Moment hierarchy for the mixed-spin (5/2, 1/2) Heisenberg model on the two-sublattice square-hexagon-dodecagon lattice, J = (1, 1, 1)

Spins 5/2 (A sites) and 1/2 (B sites) sit on the infinite square-hexagon-dodecagon lattice (4.6.12). Its 2D cell has twelve sites (A1 to A6, B1 to B6), and B5(0,1) is B5 shifted by (0,1) cells. Each cell's 18 bonds form three symmetry classes:
class 1, J₁ = 1: A1–B2, A2–B1, A3–B3, A4–B4, A5–B6, A6–B5 (making dimers)
class 2, J₂ = 1: A1–B1, A2–B2, A3–B5, A4–B6, A5–B4, A6–B3 (making dimers)
class 3, J₃ = 1: A1–B3, A2–B5(0,1), A3–B4, A4–B2, A5–B1(1,−1), A6–B6(−1,0) (making dimers)
H = Σ J Sᵢ·Sⱼ counts each bond once, with ħ = 1. Bound the ground-state energy per site, e.

Bounds and proved ranges are rounded outwards (lower ends down, upper ends up). Gaps and percentages come from the printed numbers.

Let c₁, c₂, c₃ be the means of ⟨S·S⟩ over each class. Then e = 0.5 c₁ + 0.5 c₂ + 0.5 c₃. Squares give a first bound. Their four-spin terms cancel by S×S = iS, and an unbonded pair is given its extreme S·S.
Let S be B1's spin, and L₁ the spin of A2, L₂ the spin of A1 and L₃ the spin of A5(−1,1). For U = −8.5 S − 0.5 L₁ − 0.5 L₂ − 0.5 L₃ + iS×(L₁ + L₂ + L₃) and V = 4.3 + S·(L₁ + L₂ + L₃),
  0 ≤ U†·U + V² = 72.6775 + 32.1 S·L₁ + 32.1 S·L₂ + 32.1 S·L₃ + L₁² + 2L₁·L₂ + 2L₁·L₃ + L₂² + 2L₂·L₃ + L₃².
On average S·L₁ = c₁, S·L₂ = c₂, S·L₃ = c₃, L₁² = 8.75, L₁·L₂ ≤ 6.25, L₁·L₃ ≤ 6.25, L₂² = 8.75, L₂·L₃ ≤ 6.25 and L₃² = 8.75, so 32.1 c₁ + 32.1 c₂ + 32.1 c₃ ≥ −136.4275.
Multiplying by 0.01558 gives e ≥ −2.12555 + R, with the remainder R = −0.00012 c₁ − 0.00012 c₂ − 0.00012 c₃ (rounded away from zero). Since c₁ ≤ 5/4, c₂ ≤ 5/4 and c₃ ≤ 5/4, R ≥ −0.00045. So e ≥ −2.1260.

Any state bounds e from above. These repeat a unit along the given cell vectors, perhaps with commuting or disjoint gates on top, so that interval arithmetic can evaluate them on the infinite lattice.
optimized unit | repeated by | e ≤
twelve unentangled spins | (1,0) (0,1) | −1.875 + 10⁻⁶
twelve spins with 18 commuting gates exp(−iθSᶻSᶻ), one a bond, in local axes | (1,0) (0,1) | −2.0948
one 8-site and one 4-site cluster | (1,0) (0,1) | −2.0446
one 8-site and one 4-site cluster joined by one 3-site and four 2-site gates | (1,0) (0,1) | −2.1078

The matrix ⟨P†Q⟩ over any list of operators is positive semidefinite in every state. A ground state averaged over symmetries keeps its energy, so entries can be equated under translations and 6 point operations, and many vanish or coincide by spin symmetries and time reversal. Optimizing over the remaining entries, or moments, is a semidefinite program, whose dual certificate is verified in interval arithmetic. Lists are centred on A1 and B1, with 1 included, and reach is the sum of an operator's sites' distances from the centre, in bonds. For example, with A1, B2, B1 as sites 0 to 2, the matrix's real part, summed over components, includes
P \ Q | S₀ | S₁ | S₂ | iS₀×S₁ | iS₀×S₂
S₀ | 35/4 | c₁ | c₂ | −c₁ | −c₂
S₁ | c₁ | 3/4 | ⟨S₁·S₂⟩ | c₁ | 0
S₂ | c₂ | ⟨S₁·S₂⟩ | 3/4 | 0 | c₂
iS₀×S₁ | −c₁ | c₁ | 0 | 35/8 − (1/2)c₁ | (35/4)⟨S₁·S₂⟩ − Re⟨(S₀·S₁)(S₀·S₂)⟩
iS₀×S₂ | −c₂ | 0 | c₂ | (35/4)⟨S₁·S₂⟩ − Re⟨(S₀·S₁)(S₀·S₂)⟩ | 35/8 − (1/2)c₂

rung | operators added (how many at each centre) | moments | e ≥ | relative gap to −2.1078 | uncertified c₁, c₂, c₃ | seconds
1 | Sᵢ to reach 1 (4+4) | 9 | −3.8427 | 82% | −2.56, −2.56, −2.56 | <0.1
2 | Sᵢ to reach 4 (25+25) | 95 | −3.8427 | 82% | −2.56, −2.56, −2.56 | <0.1
3 | Sᵢ·Sⱼ on bonds to reach 7 (30+30) | 253 | −2.3471 | 11% | −1.56, −1.56, −1.56 | 0.1
4 | Sᵢ×Sⱼ on bonds to reach 5 (18+18) | 404 | −2.2050 | 4.6% | −1.47, −1.47, −1.46 | 0.2
5 | rank-2 SᵢSⱼ on bonds to reach 5 (18+18) | 404 | −2.2050 | 4.6% | −1.47, −1.47, −1.46 | 0.2
6 | products of spins two steps apart to reach 2 (24+24) | 830 | −2.1130 | 0.25% | −1.41, −1.41, −1.40 | 0.8
7 | three-spin products to reach 4 (40+40) | 1361 | −2.1109 | 0.15% | −1.41, −1.41, −1.40 | 2
8 | Sᵢ to reach 5 (37+37); Sᵢ×Sⱼ on bonds to reach 11 (66+66); rank-2 SᵢSⱼ on bonds to reach 7 (30+30); products of spins two steps apart to reach 6 (114+114); three-spin products to reach 7 (100+100) | 6942 | −2.1101 | 0.11% | −1.41, −1.41, −1.40 | 82
Rank 2 is the symmetric traceless part of the tensor product, and pairs two steps apart get all three products. Three-spin products live on connected triples, as Sᵢ(Sⱼ·Sₖ) and Sᵢ·(Sⱼ×Sₖ). The levels of a three-arm star require c₁ + c₂ + c₃ ≥ −4.25, but rungs 1, 2, 3, 4 and 5 have −7.68, −7.68, −4.68, −4.40 and −4.40. Rung 6 has −4.22.

Starting from rung 7's −2.1109, each group of operators is either dropped or extended by one shell, and the extensions' gains were used to choose rung 8:
operators | e ≥ if dropped | next reach (how many) | moments | e ≥ if extended
Sᵢ | −2.1152 | 5 (37+37) | 1686 | −2.1109
Sᵢ·Sⱼ on bonds | −2.1110 | 9 (45+45) | 1554 | −2.1109
Sᵢ×Sⱼ on bonds | −2.1228 | 7 (30+30) | 1665 | −2.1106
rank-2 SᵢSⱼ on bonds | −2.1109 | 7 (30+30) | 1665 | −2.1109
products of spins two steps apart | −2.1125 | 4 (63+63) | 1915 | −2.1105
three-spin products | −2.1130 | 5 (52+52) | 1812 | −2.1108
Dropping Sᵢ×Sⱼ on bonds costs most, 0.0119 or 384% of that rung's gap. Adding Sᵢ·Sⱼ on bonds gained 1.4956 at first, but only 0.0001 of that is lost by dropping them now.

Rung 8 raises the −2.1260 worked out above to −2.1101, with a separate certificate that isn't printed. So −2.1101 ≤ e ≤ −2.1078, which is 0.2328 to 0.2351 below the unentangled state's −1.875. Quantum Monte Carlo on 768 sites at temperature 1/20 gives an uncertified −2.1082 ± 0.0004. Minimizing and maximizing a mean under rung 7 and e ≤ −2.1078 bounds it too.
symmetry-averaged mean | rung 8, uncertified | best trial state | proved range
c₁ | −1.411 | −1.410 | −1.463 to −1.355
c₂ | −1.410 | −1.410 | −1.462 to −1.355
c₃ | −1.399 | −1.396 | −1.453 to −1.343
S·S on A1–A2 (2 steps) | 6.173 | not run | 6.094 to 6.216
S·S on A1–A3 (2 steps) | 6.087 | not run | 6.005 to 6.149
S·S on A1–B4 (3 steps) | −1.104 | not run | −1.183 to −1.020
S·S on A1–B5 (3 steps) | −1.103 | not run | not run
S·S on A1–A5 (4 steps) | 6.005 | not run | not run

At other values of J₃, rung 7 and a state with commuting gates, its repeating unit and angles chosen afresh for each row, give these bounds, beside the rung's uncertified means:
J₃ | e ≥ | e ≤ | relative gap | c₁ | c₂ | c₃ | S·S on A1–A2
0.25 | −1.6310 | −1.6122 | 1.2% | −1.49 | −1.49 | −1.12 | 6.24
0.5 | −1.7791 | −1.7625 | 0.94% | −1.47 | −1.47 | −1.24 | 6.23
0.75 | −1.9400 | −1.9241 | 0.83% | −1.44 | −1.44 | −1.33 | 6.20
1.25 | −2.2894 | −2.2727 | 0.73% | −1.38 | −1.38 | −1.45 | 6.15
1.5 | −2.4740 | −2.4566 | 0.71% | −1.35 | −1.35 | −1.50 | 6.12
2 | −2.8569 | −2.8380 | 0.67% | −1.30 | −1.30 | −1.56 | 6.06